Second-order bounds on the dipole moment μ_z of SbP

SbP has a bond of 2.20 Å, with z pointing from Sb to P. Ĥ is the Coulomb Hamiltonian of 10 electrons (28 more are frozen) in 8 orbitals: 7σ² 8σ² 9σ² 4π⁴ of Hartree–Fock (RHF) in def2-TZVP (whose core potential replaces a further 28 electrons, not counted in the labels), and the span of their 3 most occupied MP2 natural virtuals. Its rounded integrals define a finite-basis problem, not the continuum one. Energies are in Eh, with totals counted from E(RHF) = −579.994 Eh. The Fock levels are 7σ −0.818, 8σ −0.580, 9σ −0.365, 4π −0.327, 5π 0.046 and 10σ 0.285. Percentages are uncertified weights of vectors in excitations i → a of the RHF determinant (only the largest are listed).

ψ is the lowest of 328 ¹A₁ states (in C₂v), and A is the dipole moment μ_z, Σqz over all charges q, about the centre of nuclear charge (in D). Operators are projected on these states. Enclose ⟨A⟩ in ψ with a width quadratic in the error of the trial states φ: configuration interaction truncated by excitation rank. A sharp floor under the second level may be used. Bounds are rounded outwards. Widths are taken from the printed bounds; other table entries, intermediate steps and diagnostics use unrounded values.

As exceptions, shares of the width and ratios quoted in the text come from the printed numbers. The bound s on the sine of φ's angle to ψ is rounded up.

The one-electron matrix of A has the rounded eigenvalues −11.26, −7.76 (×2), −5.62, −0.2, 1.98 (×2), 6.31, and the frozen electrons add 28.72. Filling the unrounded ones from either end with 5 pairs gives A₋ = −36.5 ≤ A ≤ A₊ = 37.7. The second ¹A₁ level (94% 4π → 5π), rounded down, is β = 0.073. A verified Cholesky factorization of Ĥ − β plus a rank-one term proves that only ψ lies below it (this step needs the whole matrix, and is not timed below). Let E and a be the means in φ, r = (Ĥ − E)φ, σ = ‖r‖ and f = (A − a)φ. By Temple and Eckart, the sine of φ's angle to ψ is at most s = σ/√(σ² + (β − E)²).

For x ⊥ φ, subtracting [Ĥ, |x⟩⟨φ| − |φ⟩⟨x|] from A leaves ⟨A⟩ unchanged since ψ is an eigenstate (the hypervirial theorem). In φ, the mean becomes a′ = a − 2⟨r, x⟩ and the spread ρ = ‖f − Kx‖, where K is Ĥ − E projected off φ. Splitting ψ along and across φ then puts ⟨A⟩ between a′ ∓ 2sρ + s²(A∓ − a′ ∓ 2σ‖x‖), and solving Kx ≈ f removes the term linear in s.

CISDTQ5 has E = −0.0904 and σ = 0.01846, so s = 0.01846/√(0.01846² + 0.1634²) ≈ 0.113. It has a = −1.496, ‖f‖ = 8.426 and ⟨r, f⟩ = −0.000341. On f, K has mean 0.46696 and root mean square 0.47646, so the best multiple is x = (0.46696/0.47646²) f = 2.06 f, with ρ = 8.426×√(1 − (0.46696/0.47646)²) ≈ 1.67. With x minimizing ρ among m vectors f, Kf, …:
m | ms | ρ | ‖x‖ | a′ | 2sρ | lower | upper
0 | – | 8.43 | 0 | −1.496 | 1.89 | −3.9 | 0.9
1 | 0.6 | 1.67 | 17.3 | −1.494 | 0.376 | −2.4 | −0.6
2 | 2 | 1.15 | 18.2 | −1.489 | 0.258 | −2.2 | −0.7
4 | 3 | 0.435 | 19.4 | −1.493 | 0.0976 | −2.1 | −0.8
8 | 4 | 0.0134 | 19.8 | −1.492 | 0.00301 | −1.95 | −0.98
16 | 6 | 0.000103 | 19.8 | −1.492 | 2.31×10⁻⁵ | −1.95 | −0.98

At m = 8 the bounds are −1.492 − 0.00301 − 0.0126×(35.01 + 0.73) and −1.492 + 0.00301 + 0.0126×(39.19 + 0.73). The two terms in ρ are then 0.62% of the width, against 79% at m = 0. The last x is 61% 4π → 5π, 16% 9σ → 10σ and 9.2% 4π³ → 5π³, and its largest contributions to a′ − a are 0.0022 (9σ² 4π⁴ → 5π⁴ 10σ²), 0.00062 (7σ 9σ 4π⁴ → 5π⁴ 10σ²) and 0.00039 (7σ² 4π⁴ → 5π⁴ 10σ²).

Diagonalization gives −1.49, from which these errors are counted. Each row uses the first m within 15% of its best width, and the last column divides its width by 0.218, the distance from RHF's −1.709 to the uncertified true −1.491 (A₋ or A₊ marks a bound no better than that):
φ | dimension | σ | s | error of a | of the last a′ | width at m = 0 | m used | lower | upper | relative width
RHF | 1 | 0.285 | 0.969 | −0.22 | −0.071 | 74 | 0 | A₋ | A₊ | 340
CISD | 44 | 0.114 | 0.594 | −0.018 | −0.022 | 49 | 2 | −18 | 17 | 160
CISDT | 127 | 0.104 | 0.557 | −0.064 | −0.013 | 44 | 2 | −16 | 14 | 140
CISDTQ | 251 | 0.0250 | 0.152 | 0.0067 | −0.0010 | 6.9 | 8 | −2.4 | −0.5 | 8.7
CISDTQ5 | 309 | 0.0185 | 0.113 | −0.0040 | −0.00048 | 4.8 | 8 | −1.95 | −0.98 | 4.4

For RHF the commutator gains less than 15%. From CISD to CISDTQ5, s falls 5.3-fold, the plain width 10-fold and the corrected one 36-fold. Every interval contains the RHF value, −1.709, so the direction of the correlation shift is not decided. ⟨A⟩ is negative, as CISDTQ is the first to prove, so that the P end is the negative one. Of the uncertified shift, 0.218, changes of occupation (chiefly 8σ −0.014, 9σ −0.032, 4π −0.194, 5π +0.211 and 10σ +0.037) supply 0.176. The other 0.042 is off-diagonal, A_pq times the density matrix, with its largest terms from 4π–5π (4×4.86×0.00272 ≈ 0.053), 8σ–10σ (2×0.260×(−0.0294) ≈ −0.015) and 7σ–8σ (2×4.41×0.00136 ≈ 0.012).

Changing Sb–P from 2.20 Å, with new orbitals, CISDTQ5 gives:
Sb–P | RHF | range | s | m | ρ | a′ | lower | upper
1.90 Å | −1.43 | [−32.3, 34.3] | 0.047 | 8 | 0.0065 | −1.28 | −1.35 | −1.20
2.60 Å | −1.91 | [−42.6, 42.8] | 0.30 | 4 | 0.64 | −1.5 | −5.6 | 2.8
3.00 Å | −1.93 | [−48.9, 48.4] | 0.51 | 2 | 1.4 | −1 | −16 | 14
3.50 Å | −2.12 | [−57, 56] | 0.61 | 2 | 1.7 | −1 | −25 | 24